Two-photon Rabi model: lowest level of a sector

A doublet (σz = ±1, σ₊ = σ₋† = |↑⟩⟨↓|) couples to an untruncated oscillator a. In units of a's quantum,
H = a†a + 1.5σz + 0.3(a² + a†²)(σ₊ + σ₋).
Enclose the lowest energy E among the states that H connects to |0,↓⟩ (no quanta).

Bounds are rounded outwards (lower ones down, upper ones up). Gaps, misses and percentage errors come from the printed numbers.

a²σ₊ annihilates |0,↓⟩, and a†²σ₊ and a†²σ₋ alternately generate |0,↓⟩, |2,↑⟩, |4,↓⟩, |6,↑⟩, |8,↓⟩, …. In this chain d(n) = ⟨n|H|n⟩ and β(n) = ⟨n−1|H|n⟩², counting sites from 0.
|4j,↓⟩: d(2j) = 4j − 1.5, β(2j) = 0.09(4j)(4j−1).
|4j+2,↑⟩: d(2j+1) = (4j+2) + 1.5 = 4j + 3.5, β(2j+1) = 0.09(4j+2)(4j+1).
Thus d = −1.5, 3.5, 2.5, 7.5, 6.5, 11.5, 10.5, 15.5, … and β = 0, 0.18, 1.08, 2.7, 5.04, 8.1, 11.88, 16.38, ….

For any weight q > 0, a link can lower the energy by at most qψ(n)² + (β/q)ψ(n−1)², by a completed square. So H ≥ diag R, with R(n) = d(n) − q(n) − β(n+1)/q(n+1) and q(0) = 0. The weights q(2j) = 0.9(4j) and q(2j+1) = 0.9(4j+2) give
R(2j) = 4j − 1.5 − 0.9(4j) − 0.1(4j+1) = −1.6,
R(2j+1) = 4j + 3.5 − 0.9(4j+2) − 0.1(4j+3) = 1.4.
So R = −1.6, 1.4, −1.6, 1.4, −1.6, … and E ≥ R(0) = −1.6.

Now keep sites 0 to 3 exact. For the tail, q(2j) = 0.8(4j) and q(2j+1) = 0.8(4j+2) give
R(2j) = 4j − 1.5 − 0.8(4j) − 0.1125(4j+1) = 0.35j − 1.6125,
R(2j+1) = 4j + 3.5 − 0.8(4j+2) − 0.1125(4j+3) = 0.35j + 1.5625.
Beyond site 3, R(n) ≥ R(4) = −0.9125 ≥ x = −1.5381, so there the pivots of H − x, eliminated inwards by p(n) = d(n) − x − β(n+1)/p(n+1), are at least q(n). From q(4) = 6.4, rounding down:
p(3): 9.0381 − 5.04/6.4 → 8.2506
p(2): 4.0381 − 2.7/8.2506 → 3.7108
p(1): 5.0381 − 1.08/3.7108 → 4.747
p(0): 0.0381 − 0.18/4.747 → 0.0001
All are positive, so E ≥ −1.5381. The state ψ = (200, −18, 5, −1) has Σψ² = 40350 and Σdψ² = −60000 + 1134 + 62.5 + 7.5 = −58796, and the links subtract 2(3600√0.18 + 90√1.08 + 5√2.7) ≥ 3258.1, so ⟨H⟩ ≤ (−58796 − 3258.1)/40350 ≤ −1.5378.

The coupling lowers the level by S = d(0) − E ≈ 0.0379. Each row is a separate certificate, whose pivots keep more digits than the worked ones.
last site kept | lower (pivots) | upper (chain cut there) | gap/S | time
1 | −1.5383 | −1.5357 | 0.069 | 4 ms
2 | −1.53808 | −1.53773 | 0.0092 | 5 ms
3 | −1.537920 | −1.537902 | 4.7e-4 | 4 ms
4 | −1.5379181 | −1.5379158 | 6.1e-5 | 4 ms
5 | −1.53791728 | −1.53791712 | 4.2e-6 | 5 ms
6 | −1.537917258 | −1.537917240 | 4.7e-7 | 4 ms

The bound −1.6 misses by 164% of S, of which 38% is ⟨R⟩ − R(0) and 62% the dropped squares. Uncertified, ⟨a†a⟩ ≈ 0.0185 and ⟨σz⟩ ≈ −0.984.

Second-order perturbation theory about site 0 gives −1.5 − 0.18/5 ≈ −1.536000, which is too high by 5.1% of S. Fourth order adds (0.18/5²)(0.18/5 − 1.08/4) ≈ −0.001685, and the sum, −1.537685, is too high by 0.61% of S. Without the odd links (rotating-wave approximation) the lowest level is the unpaired |0,↓⟩, at −1.5, which is too high by 100% of S.

With the couplings scaled by λ, new round weights, and the miss and S taken from each row's upper bound:
λ | bound from the least R | E | its miss/S
0.25 | −1.50625 | [−1.50226, −1.50225] | 178%
0.5 | −1.52500 | [−1.50911, −1.50910] | 175%
1.5 | −1.8240 | [−1.5932, −1.5931] | 248%